Completing the square for H₅⁴⁺ as a trigonal umbrella

Nucleus 1 (charge 1) is at (0,0,0); nuclei 2–4 (charge 1) are at height z = −1, 1.2 from the z axis, at azimuths 0°, 120° and 240°; nucleus 5 (charge 1) is at (0,0,2). They are held fixed. An electron in ℝ³, at distances r₁, …, r₅ from them, has H = −½Δ − 1/r₁ − … − 1/r₅ in atomic units. We bound its ground energy E from below by an inequality that holds point by point.

Bounds are rounded outwards (lower ones down, upper ones up). Gaps, and the percentages of them closed, come from the printed numbers.

For any real vector field F, ‖∇ψ + Fψ‖² ≥ 0 shows that E is at least the infimum of W = V + ½div F − ½|F|², V being H's potential. With unit vectors uᵢ pointing away from the nuclei, div uᵢ = 2/rᵢ. So F = u₁ + u₂ + u₃ + u₄ + u₅ cancels V exactly, but reaches |F| = 5 far away and proves only E ≥ −12.5.

The point group C₃v makes the sites within {2–4} equivalent. The distances are
site | to 1 | to 2 | to 3 | to 4 | to 5
1 | 0 | 1.56 | 1.56 | 1.56 | 2
2 | 1.56 | 0 | 2.08 | 2.08 | 3.23
5 | 2 | 3.23 | 3.23 | 3.23 | 0

Keep those cusps but let F = Σ fᵢuᵢ weaken with tᵢ = rᵢ/(rᵢ + 2). Then V + ½div F = Σ [(fᵢ − Zᵢ)/rᵢ + ½uᵢ·∇fᵢ], Zᵢ being the charges. Tuning the coefficients, and then searching among round ones nearby, gives
f₁ = 1 − 1.5t₁ + 0.2t₁² + 2.2t₁(t₂+t₃+t₄) + 0.1t₁t₅,
f₂ = 1 − 2.3t₂ − 2.8t₂² + t₂t₁ + 0.8t₂(t₃+t₄) + 1.1t₂t₅,
f₅ = 1 − 1.1t₅ − 2.1t₅² − 0.2t₅(t₂+t₃+t₄),
and the others by symmetry. Far away every t is 1, so Σ fᵢ = 6.4 + 3×(−0.4) + (−2.8) = 2.4 and W = −2.88. At some nearer points, in floating point, with W from the two rounded columns before it:
point | all tᵢ | all fᵢ | V + ½div F | ½F² | W
centroid | 0.09 0.42 0.42 0.42 0.52 | 1.12 0.11 0.11 0.11 −0.28 | −2.804 | 0.219 | −3.023
midway 1–2 | 0.28 0.28 0.45 0.45 0.56 | 1.35 0.59 0.05 0.05 −0.42 | −2.651 | 0.158 | −2.809
midway 1–5 | 0.33 0.54 0.54 0.54 0.33 | 1.72 −0.21 −0.21 −0.21 0.29 | −2.039 | 0.394 | −2.433
midway 2–3 | 0.37 0.34 0.34 0.47 0.60 | 1.43 0.46 0.46 0.03 −0.57 | −2.523 | 0.439 | −2.962
midway 2–5 | 0.28 0.45 0.52 0.52 0.45 | 1.53 0.13 −0.16 −0.16 −0.04 | −2.014 | 0.870 | −2.884
At a nucleus W stays finite, but can depend on the direction of approach: −3.03 ± 0.0005 at 1, −2.69 ± 0.35 at 2 and −2.66 ± 0.27 at 5. The lowest value that a search finds is −3.088, at the distances 0.97, 1.4, 1.4, 2.4, 2.3 from the nuclei. Points prove nothing between them, so interval arithmetic covers space, up to symmetry, with about 50000 boxes, and proves W ≥ −3.09 in all of them and beyond. Hence E ≥ −3.09.

W is concave in the coefficients, so tuning them is a convex problem. The proved floors below come from unrounded coefficients, tuned with a penalty on their size and a margin far away to spare boxes; the last column is the optimum without those, on sample points and uncertified. If ten million boxes give no proof, the penalty is raised, and the table counts only the last try. Gaps are measured from the top of −2.9284 ≤ E ≤ −2.9266, which 16 Sturmian shells give in 1.9 s.
terms in fᵢ | coefficients | E ≥ | gap/(−E) | boxes | time | optimum
tᵢ | 3 | −4.4 | 50% | 2000 | 1.2 s | −4.37
up to tᵢ² | 6 | −3.75 | 28% | 300000 | 1.0 s | −3.72
up to tᵢ⁴ | 12 | −3.31 | 13% | 70000 | 0.9 s | −3.29
up to tᵢ², tᵢtⱼ | 13 | −3.015 | 3.0% | 1000000 | 8.0 s | −3.011
up to tᵢ³, tᵢtⱼ | 16 | −3.009 | 2.8% | 1000000 | 8.6 s | −2.999
up to tᵢ⁴, tᵢtⱼ, tᵢ²tⱼ, tᵢtⱼ² | 33 | −2.957 | 1.0% | 3000000 | 18 s | −2.941

From the optimum −3.72, two more powers of tᵢ close 54% of the gap, and the products tᵢtⱼ instead close 89%. Leaving out one product and its symmetric partners lowers the optimum −3.011 to −3.109 for t₁t₂ (1.56 apart), −3.054 for t₁t₅ (2 apart), −3.042 for t₂t₅ (3.23 apart) and −3.031 for t₂t₃ (2.08 apart).